Partition function of an Ising spin glass on a wheel of 6 spokes

Spins σ = ±1 on sites a to g have H = −ΣJσσ′ over 12 bonds.
J = 1: ae, af, bc, de
J = −1: ab, bg, ef
J = 3: ac, ad, cd
J = −3: ag, fg
Bound ln Z at kT = 4.

Bounds are rounded outwards (lower ones down, upper ones up), and the gaps between them come from the printed numbers.

As a trial state, keep only the tree ad, ag, bc, cd, de, fg. Correlations multiply along it, with t₁ = tanh(1/4) = 0.2449 and t₃ = tanh(3/4) = 0.6351, so the other bonds' J⟨σσ⟩ are: ab via dc, −t₁t₃²; ac via d, 3t₃²; ae via d, t₁t₃; af via g, t₃²; bg via cda, t₁t₃³; ef via dag, −t₁t₃³. Gibbs–Bogoliubov adds (t₁t₃ + 4t₃² − t₁t₃²)/T to 7 ln 2 + 4 ln cosh(3/4) + 2 ln cosh(1/4), so ln Z ≥ 6.364. Retuning the tree's correlations gives 6.535, with ad moving most, to 0.89.

If a random tree contains each bond with probability ρ, then H is the mean of tree models with couplings J/ρ, and convexity bounds ln Z from above. With the two trees
ab, af, bg, cd, de, ef
ac, ad, ae, ag, bc, fg
equally likely, ln Z ≤ 7 ln 2 + (7/2) ln cosh(1/2) + (5/2) ln cosh(3/2) ≤ 7.412. Weighting all spanning trees by Π|J| makes ρ = |J| times the effective resistance: it runs from 53/174 on af to 29/40 on fg. The unrounded values give 7.223.

Any n sites can hold Σρ ≤ n − 1, and within that limit the best ρ evens out |J|/ρ. Taking the densest part each time, and then contracting it, gives ac, ad, cd, with Σ|J| = 9 for two tree bonds; then af, ag, fg, with Σ|J| = 7 for two tree bonds; then the rest, with Σ|J| = 6 for two tree bonds. So ln Z ≤ 7 ln 2 + 2 ln cosh(9/8) + 2 ln cosh(7/8) + 2 ln cosh(3/4) ≤ 7.117, whatever the signs.

Splitting Z by the relative signs of some spins merges them into one, which feels the sum of their fields. Each line bounds one branch's ln Z with its own best ρ, after any constant ΣJσσ′/T among the merged spins.
a = c: field 6d + e + f − 3g; 3/4 + 6 ln 2 + ln cosh(3/2) + 2 ln cosh(7/8) + ln cosh(3/4) + ln cosh(1/4) ≤ 6.738
a = −c: field −2b + e + f − 3g; −3/4 + 6 ln 2 + 2 ln cosh(7/8) + ln cosh(3/4) + ln cosh(1/2) + ln cosh(1/4) ≤ 4.503
a = c = f: field 6d − 6g; 1 + 5 ln 2 + 2 ln cosh(3/2) + 2 ln cosh(1/4) ≤ 6.239
a = c = −f: field 6d + 2e; 1/2 + 5 ln 2 + ln cosh(3/2) + ln cosh(3/4) + ln cosh(1/4) ≤ 5.111
a = −c = f: field −2b − 6g; −1/2 + 5 ln 2 + ln cosh(3/2) + ln cosh(3/4) + ln cosh(1/4) ≤ 4.111
a = −c = −f: field −2b + 2e; −1 + 5 ln 2 + 2 ln cosh(1/2) + 2 ln cosh(1/4) ≤ 2.768
a = c = f = b: field 6d − 7g; 1 + 4 ln 2 + ln cosh(7/4) + ln cosh(3/2) + ln cosh(1/4) ≤ 5.7456
a = c = f = −b: field 6d − 5g; 1 + 4 ln 2 + ln cosh(3/2) + ln cosh(5/4) + ln cosh(1/4) ≤ 5.2948
a = c = −f = b: field 6d + 2e − g; 1/2 + 4 ln 2 + ln cosh(3/2) + ln cosh(3/4) + ln cosh(1/4) ≤ 4.4173
a = c = −f = −b: field 6d + 2e + g; 1/2 + 4 ln 2 + ln cosh(3/2) + ln cosh(3/4) + ln cosh(1/4) ≤ 4.4173
a = −c = f = b: field −7g; −1 + 4 ln 2 + ln cosh(7/4) + ln cosh(1/4) ≤ 2.8902
a = −c = f = −b: field −5g; 4 ln 2 + ln cosh(5/4) + ln cosh(1/4) ≤ 3.4393
a = −c = −f = b: field 2e − g; −3/2 + 4 ln 2 + ln cosh(1/2) + 2 ln cosh(1/4) ≤ 1.4546
a = −c = −f = −b: field 2e + g; −1/2 + 4 ln 2 + ln cosh(1/2) + 2 ln cosh(1/4) ≤ 2.4546
The table sums Z over the branches, giving each its own retuned tree for the lower bound. The spins are picked greedily for the upper bound, in an untimed search. Gaps are relative to ln Z − 7 ln 2, which by enumeration is 1.756.
spins merged | ln Z ≥ | ln Z ≤ | gap | time
ac | 6.582 | 6.840 | 15% | 0.06 s
acf | 6.607 | 6.627 | 1.1% | 0.05 s
acfb | 6.607 | 6.611 | 0.23% | 0.05 s

Of six rings of 3 bonds, abc, abg and aef are frustrated; of six rings of 4 bonds, abcd, abgf, adef and aefg are frustrated. Enumeration gives the levels −18 (×2), −16 (×4), −14 (×2), −12 (×4), … and ln Z = 6.608. Bethe's choice ρ = 1 gives 6.360, which the bounds already show to be too low. At other temperatures, without branching, ln Z is bounded as follows.
T | tree ≥ | exact | reweighted ≤
16 | 4.93 | 4.96 | 5.02
8 | 5.23 | 5.30 | 5.48
2 | 10.38 | 10.40 | 11.88
1 | 18.95 | 18.95 | 22.71